Weighted clusters for a Kitaev–Heisenberg–Γ-type model on a three-coordinated trigonal net, K = (−1, −1), J = −0.1, Γ = 1

Spins 1/2 with Pauli matrices σ = (X, Y, Z) sit on an infinite three-coordinated trigonal net. Its 3D cell has twelve sites (A1 to A12), and A12(0,0,−1) is A12 shifted by (0,0,−1) cells. Each cell's 18 bonds form two symmetry classes:
class 1, K₁ = −1: x-bonds A1–A6, A2–A5, A3–A9, A4–A8, A7–A12(0,0,−1), A10–A11 (making dimers)
class 2, K₂ = −1: y-bonds A1–A2, A3–A4, A5–A9(0,0,−1), A6–A7, A8–A10, A11–A12; z-bonds A1–A12(0,−1,−1), A2–A3, A4–A11(−1,0,0), A5–A6(−1,0,0), A7–A10, A8–A9(0,1,0) (making chains)
H = Σ K σᵞᵢσᵞⱼ + J Σ σᵢ·σⱼ + Γ Σ (σᵅᵢσᵝⱼ + σᵝᵢσᵅⱼ) counts each bond once, with J = −0.1 and Γ = 1. Here γ is the bond's own axis, and α and β are the other two. Bound the ground-state energy per site, e.

Bounds are rounded outwards (lower ones down, upper ones up). Gaps and percentages come from the printed numbers.

Let k₁, k₂ be the means of ⟨σᵞσᵞ⟩ over each class, c₁, c₂ those of ⟨σ·σ⟩ over each class and g₁, g₂ those of ⟨σᵅσᵝ + σᵝσᵅ⟩ over each class. Then e = −0.5 k₁ − k₂ − 0.05 c₁ − 0.1 c₂ + 0.5 g₁ + g₂. A symmetry that permutes the bonds' axes permutes X, Y and Z with them, by a rotation that includes time reversal if the permutation is odd. One bond is diagonal in Bell states, with levels 1.3, 0.9, −3.1, 0.9. Term by term, e ≥ −(3/2) × 3.1 = −4.6500.

Any state bounds e from above. These repeat a unit along the given cell vectors, perhaps with commuting or disjoint gates on top, so that interval arithmetic can evaluate them on the infinite lattice.
optimized unit | repeated by | e ≤
24 unentangled spins | (1,0,0) (0,1,1) (0,1,−1) | −1.5524
24 spins with 36 commuting gates exp(−iθSᶻSᶻ), one a bond, in local axes | (1,0,0) (0,1,1) (0,1,−1) | −2.1463
one 14-site and one 10-site cluster | (1,0,0) (0,1,1) (0,1,−1) | −2.0191
one 14-site and one 10-site cluster joined by five 4-site and two 2-site gates | (1,0,0) (0,1,1) (0,1,−1) | −2.2118

For Anderson's cluster bound, spread one cell's total couplings, −6 for k₁, −12 for k₂, −0.6 for c₁, −1.2 for c₂, 6 for g₁ and 12 for g₂, over the matching terms in a cluster, to make an operator W. Averaged over its symmetry copies, ⟨W⟩ = 12e in the ground state, so e ≥ λ/12 for its lowest eigenvalue λ. The weights can be tuned, and other terms added with weights that cancel over equivalent places, since neither changes that average. These are four of 26 clusters tried with tuned weights, each the best trade-off of bound and simplicity in its size range, except III, picked as a weaker contrast:
I, a class-1 bond with its four neighbours: A1, A6, A2, A7, A5(1,0,0), A12(0,−1,−1)
II, A1 with its three neighbours and four further sites: A1, A6, A2, A12(0,−1,−1), A3, A11(0,−1,−1), A5, A7(0,−1,0)
III, an octagon: A1, A2, A3, A4, A8, A10, A7, A6
IV, A1 with its three neighbours and six further sites: A1, A6, A2, A12(0,−1,−1), A3, A11(0,−1,−1), A5, A7(0,−1,0), A7, A5(1,0,0)

The table has certified lower bounds on e, with the number of free weights in brackets. The gap is from a row's best bound to the best trial state's energy, relative to that energy's magnitude, 2.2118.
cluster | sites | bonds by class | equal weights | tuned weights | added pair terms | added four-site terms | gap | seconds
I | 6 | 1+4 | −2.5846 | none free | −2.5840 (3) | none free | 17% | 0.1
II | 8 | 3+4 | −2.5844 | −2.4756 (6) | −2.4482 (71) | not run | 11% | 2
III | 8 | 2+6 | −2.8898 | −2.8457 (3) | −2.8448 (16) | not run | 29% | 0.3
IV | 10 | 3+6 | −2.5106 | −2.4032 (9) | not run | not run | 8.7% | 3
On IV, tuned weights close 36% of the gap from −2.5106. The 6 sites of I beat the 8 of III by 0.2608.

Number the sites of IV from 1 to 10. Each row's terms share its weight evenly.
for | terms | equal weight | mean in a ground state of that W | tuned weight
k₁ | 1–2 | −2 | 0.414 | −3.4
k₁ | 3–7, 4–8 | −4 | 0.604 | −2.6
k₂ | 1–3, 1–4 | −4 | 0.414 | −6.9
k₂ | 2–9, 2–10 | −4 | 0.603 | −2.6
k₂ | 3–5, 4–6 | −4 | 0.603 | −2.5
c₁ | 1–2 | −0.2 | 0.315 | −0.4
c₁ | 3–7, 4–8 | −0.4 | 0.735 | −0.2
c₂ | 1–3, 1–4 | −0.4 | 0.316 | −0.8
c₂ | 2–9, 2–10 | −0.4 | 0.734 | −0.2
c₂ | 3–5, 4–6 | −0.4 | 0.734 | −0.2
g₁ | 1–2 | 2 | −0.824 | 3.5
g₁ | 3–7, 4–8 | 4 | −1.199 | 2.5
g₂ | 1–3, 1–4 | 4 | −0.824 | 7.1
g₂ | 2–9, 2–10 | 4 | −1.199 | 2.5
g₂ | 3–5, 4–6 | 4 | −1.200 | 2.4
Equal weights let g₂ be −1.200 on 3–5 but −0.824 on the equivalent 1–3. Tuning gives these two terms the weights 1.2 and 3.6, and both means become −1.030 in a mixture of the tuned W's lowest states. With these rounded weights, interval Cholesky factorization proves W ≥ −28.8505, so e ≥ −2.4043. The table's −2.4032 comes from a separate certificate, with the weights tuned to seven decimals.

The best lower bound is the table's entry for IV with tuned weights, whose certificate isn't printed. So −2.4032 ≤ e ≤ −2.2118, which is 0.6594 to 0.8508 below the unentangled state's −1.5524. Diagonalizing 12 sites with periods (1,0,0) (0,1,0) (0,0,1) gives an uncertified −2.0866, which the upper bound rules out for the infinite lattice.
uncertified mean | optimum of cluster IV | best trial state | difference × coefficient in e
k₁ | 0.5179 | 0.4753 | 0.0213
k₂ | 0.5184 | 0.4765 | 0.0419
c₁ | 0.5404 | 0.4874 | 0.0027
c₂ | 0.5412 | 0.4885 | 0.0053
g₁ | −1.0298 | −0.9491 | 0.0404
g₂ | −1.0297 | −0.9499 | 0.0798
The last column adds up to 0.1914, which is cluster IV's gap.

Retuning cluster II, without added terms, at other values of Γ gives these bounds, beside some of its uncertified means:
Γ | e ≥ | g₁ | g₂
0.25 | −1.3044 | −1.10 | −0.95
0.5 | −1.6875 | −1.11 | −1.00
0.75 | −2.0794 | −1.11 | −1.02
1.25 | −2.8744 | −1.11 | −1.04
1.5 | −3.2749 | −1.11 | −1.05
2 | −4.0792 | −1.12 | −1.05
Used as a trial state at another Γ, the original ground state has energy e + (0.5 g₁ + g₂)(Γ − 1), which can't be below that row's bound. Since e ≤ −2.2118, Γ = 2 gives 0.5 g₁ + g₂ ≥ (−4.0792 + 2.2118)/1 ≥ −1.868 and Γ = 0.25 gives 0.5 g₁ + g₂ ≤ (−1.3044 + 2.2118)/(−0.75) ≤ −1.209.